Lower bounds from spin-reflection positivity for an acyclic C₁₂H₁₄ non-Kekulé diradical in the Hubbard model

The molecule is C₁₂H₁₄, with the SMILES [CH2]C(=C)C(=C)C(=C)C([CH2])=CC=C. Its 12 carbons, numbered in that order, have one π orbital each, and the 11 bonds are 1–2–3, 4–5, 6–7, 8–9, 10–11–12, 2–4, 4–6, 6–8 and 8–10. The Hamiltonian is H = −t Σ hᵢⱼ + U Σ nᵢ↑nᵢ↓, where hᵢⱼ = Σσ (c†ᵢσ cⱼσ + h.c.) hops along a bond. Here t = 1 and U = 1.5, so energies are in units of t.

E(M) is the lowest energy of this finite lattice model with 12 π electrons and Sᶻ = M, that is, with total spin at least M. We certify these energies and the spin gap.

Bounds are rounded outwards (lower ones down, upper ones up), unless marked ≈. Differences and percentages come from the printed numbers, and errors marked < are rounded up.

Atoms 1, 3, 4, 7, 8 and 11 form one sublattice, against six in the other, and we start from half the difference, M = 0. Exchange particles and holes for the down spins, with a sign on one sublattice. A state becomes a 924×924 matrix W, indexed by the occupations a of six up electrons and b of six down holes. H acts as L(W) = TW + WT + D∘W, where T is the spinless hopping, ∘ multiplies entries, and D(a, b) = 9 − 1.5a·b. The cross term is minus a Gram matrix.

Replacing a Hermitian W by |W| can't raise that term and changes no other, so some lowest state has W₀ ⪰ 0 (Lieb). If W ≻ 0 and L(W) ⪰ eW, then E(0) tr(W₀W) = tr(W₀L(W)) ≥ e tr(W₀W). This matrix form of Barta's bound needs only 924×924 factorizations for 853,776 amplitudes. The Hückel levels are ±2.238, ±1.788, ±1.317, ±0.887, ±0.524 and 0 (twice). W = 1 has L(W) = 2T, so the lowest six give e ≈ 2×(−6.754) = −13.508. The best determinant found gives −9.43182 and a converged Lanczos vector −9.89888. Errors below are measured from the latter, as shares of the correlation energy between the two, 0.46706.

The matrix exp(−βT) is a projected spin-density-wave state, and multiplying its entries by exp(−gD), a Gutzwiller factor, keeps it positive. With tr W² = 1 and δ = 10⁻⁷ added to the diagonal, the largest e and the Rayleigh quotient bracket E(0) (a dash is below −100):

β | g = 0 | g = 0.05 | g = 0.1 | g = 0.2 | g = 0.3
0.3 | [−11.5, −5.7] | [−11.6, −5.4] | [−11.7, −5.1] | [−11.9, −4.6] | [−12.1, −4.0]
0.5 | [−10.77, −7.7] | [−10.88, −7.5] | [−11.0, −7.2] | [−11.2, −6.6] | [−11.5, −6.0]
0.7 | [−13.3, −8.7] | [−10.49, −8.6] | [−10.57, −8.4] | [−10.79, −8.0] | [−11.1, −7.4]
1.5 | [–, −9.50] | [−39, −9.62] | [−17.4, −9.68] | [−10.17, −9.63] | [−10.36, −9.38]
3 | [–, −9.40] | [−55, −9.59] | [−28, −9.72] | [−16.5, −9.829] | [−14.4, −9.71]
10 | [–, −9.32] | [–, −9.52] | [−85, −9.67] | [−60, −9.802] | [−53, −9.71]

The best lower bound here, at β = 1.5 and g = 0.2, errs by 58%, and the best upper bound, at β = 3 and g = 0.2, by 15%. The latter state's own lower bound is worse than that of W = 1. Lanczos vectors grown from W = 1 needn't be positive, so δ is tuned for their lower bounds.

steps | least eigenvalue of W | δ | E(0) ≥ | error | E(0) ≤ | error
4 | −0.03 | 0.1 | −11.62 | 369% | −7.898 | 428%
8 | −0.009 | 0.03 | −10.36 | 99% | −9.672 | 49%
12 | −0.01 | 0.1 | −11.14 | 266% | −9.867 | 6.8%
16 | −8×10⁻⁴ | 0.01 | −10.62 | 154% | −9.8967 | 0.47%
24 | −4×10⁻⁵ | 0.001 | −10.05 | 32% | −9.89887 | 0.0021%
32 | −6×10⁻⁷ | 3×10⁻⁵ | −9.911 | 2.6% | −9.89888 | <0.003%

After 84 Lanczos steps, W's eigenvalues begin 0.656, 0.656, 0.135, 0.135 and 0.108, and 12 of the 924 are below 10⁻⁷. With δ = 10⁻⁷ it proves −9.89890 ≤ E(0) ≤ −9.89888, in 9.7 s. Other sectors go the same way.

M | size of W | free electrons | E(M) ≥ | E(M) ≤ | E(M) − E(M − 1)
0 | 924 | −13.508 | −9.8989 | −9.8988 | –
1 | 792 | −13.508 | −9.8974 | −9.8972 | [0.0014, 0.0017]
2 | 495 | −12.460 | −9.1711 | −9.1710 | [0.7261, 0.7264]
3 | 220 | −10.686 | −7.9250 | −7.9249 | [1.2460, 1.2462]
4 | 66 | −8.052 | −5.9929 | −5.9928 | [1.9320, 1.9322]
5 | 12 | −4.476 | −3.3268 | −3.3267 | [2.6660, 2.6662]
6 | 1 | 0.000 | 0.0000 | 0.0000 | [3.3267, 3.3268]

So the ground state is a singlet, and the lowest state of higher spin is 0.0014 to 0.0017 above it, against 0.000 for free electrons.